Is there a gap in a chain of 3 species with biased exchange?

Each site of an infinite chain has the states |0⟩, |1⟩, |2⟩, and H = Σhᵢ, where hᵢ acts on 2 consecutive sites as P₁ + P₂ + P₃ + (1/4)P₄, with orthogonal projectors on
P₁: |01⟩ − 2|10⟩
P₂: |02⟩ − 4|20⟩
P₃: |12⟩ − 2|21⟩
P₄: |11⟩
Bound Δ, the infimum of the positive spectrum over all finite defects and domain walls between zero-energy states.

All bounds are rounded outwards (lower ones down, upper ones up). The percentage width comes from the printed bounds.

The moves conserve the counts N(1) and N(2). Up to period 3, the repeating patterns on which no term acts are 0 and 2.

Upper bounds. H maps a finite defect in such patterns only to other shapes and positions of it, and any positive level among these is at least Δ (z is the Bloch phase per step, tried at ±1). A search of hundreds of defects for low levels gave these examples:
- …000 2 000… only hops, in steps of 1. On it 17H = 17 − 4z − 4z⁻¹. At z = 1 this is 9/17.
- …000 1 000… only hops, in steps of 1. On it 5H = 5 − 2z − 2z⁻¹. At z = 1 this is 1/5.
- …000 100221 222… reaches more than 1000 shapes. Keeping 3, 10, 40, 200, 1000 of them, always adding the narrowest neighbour (widths up to 6, 6, 6, 7, 8), and minimizing ⟨H²⟩/⟨H⟩, which ignores zero modes, gives Δ ≤ 1.57, 0.395, 0.222, 0.142, 0.1289.

On 3 sites, h₁+h₂ splits the strings on which it acts into connected classes:
001 010 100 (and 1 more with this spectrum): [[1,−2,0], [−2,5,−2], [0,−2,4]]/5, eigenvalues 0, 3/5, 7/5
002 020 200 (and 1 more with this spectrum): [[1,−4,0], [−4,17,−4], [0,−4,16]]/17, eigenvalues 0, 13/17, 21/17
011 101 110 (and 1 more with this spectrum): [[9,−8,0], [−8,20,−8], [0,−8,21]]/20, characteristic polynomial 400x³ − 1000x² + 661x − 93, eigenvalues 0.192, 0.804, 1.50
012 021 102 120 201 210: [[34,−34,−34,0,0,0], [−34,73,0,0,−20,0], [−34,0,73,−20,0,0], [0,0,−20,97,0,−34], [0,−20,0,0,97,−34], [0,0,0,−34,−34,136]]/85, characteristic polynomial x(x − 2)(425x² − 850x + 393)², eigenvalues 0, (85 − 4√34)/85 (×2), (85 + 4√34)/85 (×2), 2
111: 1/2

A short certificate, checked exactly, is M = {h₁,h₂} + ΣᵢΣ_P aᵢ(P) g(P) Pᵢ ≥ 0, where h = Σg(P) P:
projector | g | a₁, a₂ | g − Σa
P₁ | 1 | 0.65, 0.25 | 0.1
P₂ | 1 | 0.4, 0.5 | 0.1
P₃ | 1 | 0.25, 0.65 | 0.1
P₄ | 1/4 | 0.08, 0.07 | 0.1
The anticommutators have total weight 1 at distance 1, as in H², and farther terms commute and have products ≥ 0. So the translates of M add up to at most H² − 0.1H, and Δ ≥ 0.1.

Lower bounds. Let εₘ be the least nonzero level of m consecutive terms with open ends. Terms more than 1 apart commute, so their products are ≥ 0, and ‖h‖ ≤ 1. Squaring the block and adding its translates, as Knabe did, then gives Δ ≥ (mεₘ − 1)/(m − 1), which no length below makes positive. Gosset and Mozgunov's weights j(m + 1 − j) on the terms give (28/27)(ε₆ − 3/28) at m = 6. More flexibly, a semidefinite program makes Σᵢⱼhᵢhⱼ/(m − |i − j|) − γΣhᵢ/m + Y⊗1 − 1⊗Y ≥ 0 on the block, where Y acts on the excited states of m − 1 terms, within each class of strings that they connect. Over all translates Y cancels and only distant products are missing, so H² ≥ γH and Δ ≥ γ.
m | largest matrix | εₘ ≥ | in the class of | Gosset–Mozgunov | unknowns in Y | γ | seconds
2 | 6 | 0.1923 | 011 | none | 4 | 0.108 | 0.03
3 | 12 | 0.1539 | 0112 | none | 40 | 0.116 | 0.06
4 | 30 | 0.1415 | 00112 | none | 312 | 0.118 | 0.1
5 | 90 | 0.1311 | 001122 | none | 2336 | 0.1191 | 3
6 | 210 | 0.1273 | 0001122 | 0.0209 | – | not run | 0.1

What mattered at m = 4. Each version of that inequality is limited by a worst block state (uncertified), whose products at distance 0, 1, … add up to about the best γ, in units of its energy. With Y = 0 it has 7, 43, 43, 7% of its energy on successive terms (averaged over degenerate states), whereas Y forces equal shares.
version | % of its energy in the leading parts of h | products by distance | γ
Y = 0 | P₄: 79, P₁: 10, P₃: 10, the rest: 1 | 0.4078, −0.3439, 0.0030, 0.0001 | 0.0670
no products beyond distance 1 | P₄: 76, P₁: 12, P₃: 12, the rest: <1 | 0.425, −0.314 | 0.110
full | P₄: 77.3, P₁: 11.3, P₃: 11.3, the rest: 0.1 | 0.421, −0.305, 0.003, 0.0004 | 0.118

So 0.1191 ≤ Δ ≤ 0.1289, a width of 7.6% of the upper bound.